Stability against breakup of a negative biexciton with hole mass 10 and electron masses 3, 1 and 1 in a plane

Five point charges move in a continuous plane, with H = Σ pᵢ²/2mᵢ + Σᵢ<ⱼ qᵢqⱼ/rᵢⱼ and ħ = 1. Particles 1 to 5 have charges +1, +1, −1, −1, −1 and masses 10, 10, 3, 1, 1. E is the bottom of the spectrum, at zero total momentum, with identical particles symmetric in space. Labels such as 13 name groups of particles. Is there a bound state, and by how much?

All bounds are rounded outwards (lower ones down, upper ones up). Percentages come from the printed numbers and, except the first trial function's, are rounded down.

By the HVZ theorem the continuum starts at the lowest breakup into two fragments. A trial energy proves binding only against lower bounds on those. A fragment with no attraction counts as 0, and a pair with attraction −g/r and ν = 1/mᵢ + 1/mⱼ has −2g²/ν. Triples are bounded below by a verified local energy (Barta) or by their pairs, and quadruples by a splitting into triples. Upper bounds come from Gaussians or from their own breakups. Rounded outwards:
13, 23: g = 1, ν = 13/30, energy [−4.6154, −4.6153]
14, 15, 24, 25: g = 1, ν = 1.1, energy [−1.8182, −1.8181]
123: [−5.3774, −5.3460], at least 15% below its pair 13
124, 125: [−2.2270, −2.2099], at least 21% below its pair 14
134, 135, 234, 235: [−4.6232, −4.6153], not shown to be below its pair 13
145, 245: [−2.0426, −2.0295], at least 11% below its pair 14
1234, 1235: [−8.5013, −7.2813]
1245: [−5.2378, −4.2298]
1345, 2345: [−4.6295, −4.6153]

The breakups, up to symmetry, are:
fragments | their charges | energy
1234 + 5 | 0, −1 | [−8.5013, −7.2813]
145 + 23 | −1, 0 | [−6.6580, −6.6448]
134 + 25 | −1, 0 | [−6.4414, −6.4334]
123 + 45 | +1, −2 | [−5.3774, −5.3460]
1345 + 2 | −2, +1 | [−4.6295, −4.6153]
1245 + 3 | 0, −1 | [−5.2378, −4.2298]
124 + 35 | +1, −2 | [−2.2270, −2.2099]
345 + 12 | −3, +2 | 0
The lowest is 1234 + 5.

A first trial function is exp(−Σ aᵢⱼrᵢⱼ²), with a₁₃ = a₂₃ = 3.6, a₁₄ = a₁₅ = a₂₄ = a₂₅ = 0.25 and the rest zero. Its kinetic energy is Σaν ≈ (2 × 3.6 × 13/30 + 4 × 0.25 × 1.1) ≈ 4.22. Each ⟨1/r⟩ is √(2π/Ω), where Ω is the pair's resistance in a network of conductances aᵢⱼ: Ω₁₂ = 0.4878, Ω₁₃ = Ω₂₃ = 0.2608, Ω₁₄ = Ω₁₅ = Ω₂₄ = Ω₂₅ = 2.122, Ω₃₄ = Ω₃₅ = 2.139, Ω₄₅ = 4.000. The potential energy is 3.589 − 2 × 4.908 − 4 × 1.721 + 2 × 1.714 + 1.253 ≈ −8.43. The total, about −4.21, is 50% short of −8.5013.

Sums of such Gaussians, symmetrized and with every aᵢⱼ locally optimized as a random search adds terms, under a growing cap on their widths, give in ball arithmetic the upper bounds U. Margins are relative, and rounded down.
Gaussians | U | margin below −8.5013 | below −7.2813 (no proof) | seconds
1 | −5.55 | −34.8% | −23.8% | 0.06
4 | −6.87 | −19.2% | −5.65% | 0.2
12 | −7.40 | −13.0% | 1.63% | 1.0
35 | −7.5291 | −11.5% | 3.40% | 3.0
100 | −7.5556 | −11.2% | 3.76% | 10
300 | −7.5601 | −11.1% | 3.82% | 55

The best U is 0.28 below the fragments' own upper bound, but two upper bounds prove nothing. Binding stays unproved until 1234 + 5 can be shown to lie above −7.5601. A separate splitting of H into triples gives E ≥ −10.922, so the binding energy is at most 3.65.

In the last trial state (⟨1/r⟩ is rounded so as to raise the energy, and ⟨r⟩ is uncertified):
pairs | qᵢqⱼ | ⟨1/r⟩ | ⟨r⟩ | ⟨r⟩ of the pair alone
12 | +1 | 3.2432 | 0.429 | –
13, 23 | −1 | 6.8494 | 0.315 | 0.217
14, 15, 24, 25 | −1 | 2.4428 | 0.895 | 0.550
34, 35 | +1 | 1.9619 | 0.941 | –
45 | +1 | 1.1833 | 1.38 | –